Certifying the spin gap of 5-aminopentadienal in the extended Hubbard model

The molecule is C₅H₇NO, with the SMILES NC=CC=CC=O. Its seven heavy atoms, numbered in that order, have one π orbital each, and the six bonds are 1–2–…–7. The Hamiltonian is H = −t Σ hᵢⱼ + Σ εᵢnᵢ + U Σ nᵢ↑nᵢ↓ + V Σ (nᵢ − zᵢ)(nⱼ − zⱼ), where hᵢⱼ = Σσ (c†ᵢσ cⱼσ + h.c.) hops along a bond. Here t = 1, U = 3 and V = 0.5 on the bonds, so energies are in units of t. The site energy εᵢ is −3 on nitrogen 1, −1 on oxygen 7, and 0 elsewhere. The core charge zᵢ is 2 on atom 1, and 1 elsewhere.

For eight π electrons in this finite lattice model, E(S) is the lowest energy with total spin S. Which spin lies lowest, and by how much?

Bounds are rounded outwards (lower ones down, upper ones up). Gaps and percentages come from the rounded numbers.

The Hückel levels are −3.333, −1.932, −1.435, −0.611, 0.333, 1.191 and 1.787, so eight free electrons close a shell below a gap of 0.944. Atom by atom, the frontier orbitals are (0.18, −0.44, −0.45, 0.16, 0.55, 0.17, −0.45) at −0.611 and (0.16, −0.54, 0.02, 0.54, −0.20, −0.47, 0.35) at 0.333.

S | multiplets | free electrons | E(S) ≤ (numerical eigenvector)
0 | 490 | −14.62 | −8.503
1 | 588 | −13.68 | −7.953
2 | 140 | −11.05 | −6.424
3 | 7 | −7.33 | −4.390

The trial states suggest Δ = E(1) − E(0) ≈ 0.550, but a positive lower bound on Δ needs a lower bound on E(1) above −8.503. We minimize ⟨H⟩ over moments for which ⟨A†B⟩ is a positive semidefinite matrix, and verify the dual solution in interval arithmetic. The sector enters as ⟨A†Z⟩ = 0 for Z = Σnᵢ − 8 and the total Sᶻ − S and S⁺, which annihilate a multiplet's top state. Rung 0 draws A and B from 1, cᵢσ, nᵢ, nᵢ↑nᵢ↓, cᵢ↑cᵢ↓ and the spins Sᵢ, and each later rung adds a family, all together with adjoints, spin-rotated images and i ↔ j.

rung | added | moments | seconds | E(0) ≥ | E(1) ≥ | Δ ≥ | Δ ≤
0 | – | 161 and 294 | 0.2 | −11.341 | −10.497 | −1.994 | 3.388
1 | nᵢ↓cᵢ↑ on the 7 atoms | 224 and 420 | 0.2 | −9.200 | −8.595 | −0.092 | 1.247
2 | c†c and cc on all 21 pairs (the D, Q and G conditions) | 854 and 2100 | 18 | −8.580 | −7.989 | 0.514 | 0.627
3 | Sᶻᵢcⱼ↑ + S⁻ᵢcⱼ↓ on the 6 bonds | 969 and 2330 | 20 | −8.569 | −7.989 | 0.514 | 0.616
4 | nᵢcⱼ↑ on the 6 bonds | 1174 and 2750 | 22 | −8.556 | −7.986 | 0.517 | 0.603
5 | c†ⱼ↓cᵢ↑cᵢ↓ on the 6 bonds | 1459 and 3320 | 32 | −8.536 | −7.979 | 0.524 | 0.583
6 | Sᶻᵢcₖ↑ + S⁻ᵢcₖ↓ on the 5 pairs i, k two bonds apart | 1728 and 3904 | 39 | −8.528 | −7.975 | 0.528 | 0.575

Rung 2 is the first to prove Δ > 0, and the last bracket is 8.5% as wide as the expected gap. For the other spins, rung 1 without the condition on S⁺ gives E(S) ≥ −6.915 for all S ≥ 2. So the ground state is a singlet, and these bounds put every other spin at least 0.528 higher. Here the sectors are small enough for verified Cholesky factorizations of H − E. With the numerical eigenvectors they give −8.5039 ≤ E(0) ≤ −8.5038 and −7.9538 ≤ E(1) ≤ −7.9537, so 0.5500 ≤ Δ ≤ 0.5502. The differences of each rung's two lower bounds, 0.605, 0.591, 0.580, 0.570, 0.557 and 0.553 from rung 1 on, are only estimates. At rung 2, a rotation-invariant mixture with only ⟨S²⟩ ≥ 2 has 854 moments and gives E(1) ≥ −8.181, a loss of 0.192. Keeping Sᶻ = 1 but dropping the condition on S⁺ gives −7.989, with no loss at these digits.

Some uncertified moments at rung 6, beside the trial states', are:

moment | S = 0, optimum | S = 0, trial | S = 1, optimum | S = 1, trial
⟨Sᶻ₁⟩ | 0.000 | 0.000 | 0.052 | 0.051
⟨Sᶻ₂⟩ | 0.000 | 0.000 | 0.289 | 0.295
⟨Sᶻ₃⟩ | 0.000 | 0.000 | 0.020 | 0.012
⟨Sᶻ₄⟩ | 0.000 | 0.000 | 0.159 | 0.162
⟨Sᶻ₅⟩ | 0.000 | 0.000 | 0.203 | 0.212
⟨Sᶻ₆⟩ | 0.000 | 0.000 | −0.009 | −0.022
⟨Sᶻ₇⟩ | 0.000 | 0.000 | 0.286 | 0.290
⟨h₁₂⟩ | 0.711 | 0.703 | 0.693 | 0.688
⟨h₂₃⟩ | 1.440 | 1.463 | 0.974 | 0.974
⟨h₃₄⟩ | 0.901 | 0.878 | 1.296 | 1.315
⟨h₄₅⟩ | 1.392 | 1.410 | 0.744 | 0.710
⟨h₅₆⟩ | 0.874 | 0.850 | 1.208 | 1.217
⟨h₆₇⟩ | 1.522 | 1.546 | 1.145 | 1.162
electrons per orbital at −1.435 | 1.866 | 1.871 | 1.800 | 1.800
electrons per orbital at −0.611 | 1.731 | 1.732 | 1.116 | 1.110
electrons per orbital at 0.333 | 0.305 | 0.298 | 0.941 | 0.941
electrons per orbital at 1.191 | 0.130 | 0.128 | 0.187 | 0.185

For other values of V the first rungs give these lower bounds on Δ.

V | E(0) ≤ | E(1) ≤ | difference | rung 1 | rung 2 | rung 3
0 | −8.112 | −7.615 | 0.497 | 0.155 | 0.455 | 0.456
0.375 | −8.399 | −7.863 | 0.536 | −0.021 | 0.500 | 0.500
0.75 | −8.729 | −8.145 | 0.584 | −0.247 | 0.548 | 0.548
1.5 | −9.610 | −8.874 | 0.736 | −0.865 | 0.697 | 0.697
3 | −13.688 | −12.466 | 1.222 | −1.526 | 1.143 | 1.143